Ground state of 8 logarithmic charges on the half-line x > 0 beside 1 fixed charge

8 classical unit charges move on the half-line x > 0, with the pair energy −ln|x − x′|. Each also has the energy U(x) = (1/2)x − 3 ln|x|, from a uniform field and a charge 3 fixed at 0. Find the lowest energy E₀, and how close small clusters come to it from below.

Bounds are rounded outwards (lower ones down, upper ones up). Gaps come from the printed bounds.

With the order fixed, every term is convex, so the energy lies above its tangent plane and a stationary point is that sector's minimum. Following Stieltjes, let y = Π(x − x_i). The force on x_i from the other mobile charges is y″/(2y′), and must equal U′ = 1/2 − 3/x. So xy″ + (−x + 6)y′ vanishes at all 8 zeros of y, and is a multiple of y. The leading power fixes the factor as −8.

The operator acts as x ↦ −x + 6, x² ↦ −2x² + 14x, x³ ↦ −3x³ + 24x², x⁴ ↦ −4x⁴ + 36x³, x⁵ ↦ −5x⁵ + 50x⁴, x⁶ ↦ −6x⁶ + 66x⁵, x⁷ ↦ −7x⁷ + 84x⁶, x⁸ ↦ −8x⁸ + 104x⁷. Matching powers from the top, each coefficient is the one before times −104, −42, −22, −25/2, −36/5, −4, −2, −3/4, so y is proportional to the Laguerre polynomial x⁸ − 104x⁷ + 4368x⁶ − 96096x⁵ + 1201200x⁴ − 8648640x³ + 34594560x² − 69189120x + 51891840, with zeros at 1.788, 3.588, 5.92, 8.867, 12.544, 17.141, 23.023, 31.13.

The energy needs only symmetric functions. The discriminant Π(x_i − x_j)² is 2⁶²·3²¹·5⁹·7⁸·11⁵·13⁷, while |y(0)| = 2⁷·3⁴·5·7·11·13 and Σx = 104. So
E₀ = 52 − 52 ln 2 − 22.5 ln 3 − 7.5 ln 5 − 7 ln 7 − 5.5 ln 11 − 6.5 ln 13,
which lies between −64.315181 and −64.315180.

Cluster bounds, for comparison. Averaging over all subsets of m charges, E is 56/(m(m − 1)) times the mean energy of a subset in the weaker field tU, with t = (m − 1)/7. The same equation gives a subset's minimum. The last column is the gap per pair, relative to the unit coupling.
m | t | polynomial | best positions | minimum | factor | lower bound | gap
2 | 1/7 | x² − 26x + 78 | 3.461, 22.539 | −2.95860 | 28 | −82.841 | 66%
3 | 2/7 | 2x³ − 78x² + 741x − 1482 | 2.729, 10.56, 25.711 | −8.00338 | 28/3 | −74.699 | 37%
4 | 3/7 | 9x⁴ − 468x³ + 7488x² − 41600x + 62400 | 2.364, 7.118, 14.94, 27.578 | −15.15835 | 14/3 | −70.739 | 23%
5 | 4/7 | 32x⁵ − 2080x⁴ + 46800x³ − 444600x² + 1722825x − 2067390 | 2.14, 5.519, 10.591, 17.895, 28.854 | −24.38702 | 14/5 | −68.284 | 14%
6 | 5/7 | … | 1.987, 4.601, 8.285, 13.279, 20.049, 29.798 | −35.66595 | 28/15 | −66.577 | 8.1%
7 | 6/7 | … | 1.875, 4.006, 6.871, 10.602, 15.409, 21.703, 30.535 | −48.97918 | 4/3 | −65.306 | 3.5%